Is there a gap in a qubit chain with the moves 000 ↔ 010 and 101 ↔ 110?

Each site of an infinite chain has the states |0⟩, |1⟩, and H = Σhᵢ, where hᵢ acts on 3 consecutive sites as P₁ + P₂ + P₃, with orthogonal projectors on
P₁: |000⟩ + |010⟩
P₂: 2|101⟩ − |110⟩
P₃: the span of |011⟩, |100⟩
Bound Δ, the infimum of the positive spectrum over all finite defects and domain walls between zero-energy states.

All bounds are rounded outwards (lower ones down, upper ones up). The percentage width comes from the printed bounds, as does the percentage after “at least”, which is rounded down.

Up to period 3, the repeating pattern on which no term acts is 1.

Upper bounds. H maps a finite defect in such patterns only to other shapes and positions of it, and any positive level among these is at least Δ (z is the Bloch phase per step, tried at ±1). A search of hundreds of defects for low levels gave this example:
- …111 0 111… only hops, in steps of 1. On it 5H = 10 − 2z − 2z⁻¹. At z = 1 this is 6/5.

On 4 sites, h₁+h₂ splits the strings on which it acts into connected classes:
0000 0010 0100: [[2,1,1], [1,1,0], [1,0,3]]/2, characteristic polynomial (x − 1)(4x² − 8x + 1), eigenvalues (2 − √3)/2, 1, (2 + √3)/2
0001 0101 0110: [[5,5,0], [5,13,−4], [0,−4,12]]/10, characteristic polynomial (x − 1)(5x² − 10x + 2), eigenvalues (5 − √15)/5, 1, (5 + √15)/5
0011 (and 2 more with this spectrum): 1
1000 1010 1100: [[15,5,0], [5,13,−4], [0,−4,12]]/10, characteristic polynomial (x − 2)(10x² − 20x + 9), eigenvalues (10 − √10)/10, (10 + √10)/10, 2
1011 1101 1110: [[9,−2,0], [−2,5,−2], [0,−2,1]]/5, characteristic polynomial (x − 1)(25x² − 50x + 1), eigenvalues (5 − 2√6)/5, 1, (5 + 2√6)/5

On 5 sites, h₁+h₂+h₃ has these classes:
00000 00010 00100 01000 01010 01100: [[15,5,5,5,0,0], [5,10,0,0,5,0], [5,0,15,0,0,0], [5,0,0,20,5,0], [0,5,0,5,18,−4], [0,0,0,0,−4,22]]/10, characteristic polynomial 40x⁶ − 400x⁵ + 1592x⁴ − 3198x³ + 3367x² − 1710x + 305, eigenvalues 0.364, 1.15, 1.52, 1.85, …
00001 00101 00110 01001: [[10,5,0,5], [5,13,−4,0], [0,−4,12,0], [5,0,0,15]]/10, characteristic polynomial (x − 1)(x − 2)(20x² − 40x + 13), eigenvalues (10 − √35)/10, 1, (10 + √35)/10, 2
00011 01011 01101 01110: [[15,5,0,0], [5,23,−4,0], [0,−4,20,−4], [0,0,−4,12]]/10, characteristic polynomial (x − 1)(x − 2)(25x² − 100x + 86), eigenvalues 1, (10 − √14)/5, 2, (10 + √14)/5
00111 (and 1 more with this spectrum): 1
the 10 strings connected to 10000: eigenvalues 0.722, 0.936, 1.11, 1.33, …
10011: 2
10111 11011 11101 11110: [[9,−2,0,0], [−2,10,−2,0], [0,−2,5,−2], [0,0,−2,1]]/5, characteristic polynomial (x − 1)(25x³ − 100x² + 97x − 2), eigenvalues 0.0211, 1, 1.59, 2.39

A short certificate, checked exactly, is M = 0.7{h₁,h₂} + 0.3{h₂,h₃} + {h₁,h₃} + ΣᵢΣ_P aᵢ(P) Pᵢ ≥ 0, where h = ΣP:
projector | a₁, a₂, a₃ | 1 − Σa
P₁ | 0.55, −0.05, −0.21 | 0.71
P₂ | −0.9, 0.75, 0.44 | 0.71
P₃ | 0.01, 0.2, 0.08 | 0.71
The anticommutators have total weight 1 at each distance up to 2, as in H², and farther terms commute and have products ≥ 0. So the translates of M add up to at most H² − 0.71H, and Δ ≥ 0.71.

Lower bounds. Let εₘ be the least nonzero level of m consecutive terms with open ends. Terms more than 2 apart commute, so their products are ≥ 0, and ‖h‖ ≤ 1. Squaring the block and adding its translates, as Knabe did, then gives Δ ≥ (mεₘ − 2²)/(m − 2), which no length below makes positive. More flexibly, a semidefinite program makes Σᵢⱼhᵢhⱼ/(m − |i − j|) − γΣhᵢ/m + Y⊗1 − 1⊗Y ≥ 0 on the block, where Y acts on the excited states of m − 1 terms, within each class of strings that they connect. Over all translates Y cancels and only distant products are missing, so H² ≥ γH and Δ ≥ γ.
m | largest matrix | εₘ ≥ | in the class of | unknowns in Y | γ | seconds
3 | 10 | 0.0210 | 10111 | 27 | 0.921 | 0.04
4 | 25 | 0.0211 | 101111 | 109 | 1.19999 | 0.05
5 | 56 | 0.0211 | 1011111 | – | not run | <0.01
6 | 119 | 0.0211 | 10111111 | – | not run | 0.02
7 | 246 | 0.0211 | 101111111 | – | not run | 0.1

What mattered at m = 4. Each version of that inequality is limited by a worst block state (uncertified), whose products at distance 0, 1, … add up to about the best γ, in units of its energy. With Y = 0 it has <1, 2, 55, 43% of its energy on successive terms, whereas Y forces equal shares.
version | % of its energy in the leading parts of h | products by distance | γ
Y = 0 | P₂: 64, P₃: 36 | 1.000, −1.388, 0.133, ≈0 | none
no products beyond distance 2 | P₃: 72, P₁: 22, P₂: 6 | 1.000, −0.223, 0.163 | 0.939
full | P₃: 83, P₂: 17 | 1.000, 0.533, −0.333, ≈0 | 1.19999

So 1.19999 ≤ Δ ≤ 6/5, a width of under 0.001% of the upper bound. The level ε₇ ≤ 0.0212, with ≈0, ≈0, ≈0, <1, 2, 54, 44% of its energy on successive terms, lies at least 98% below Δ: the ends put it inside the bulk gap.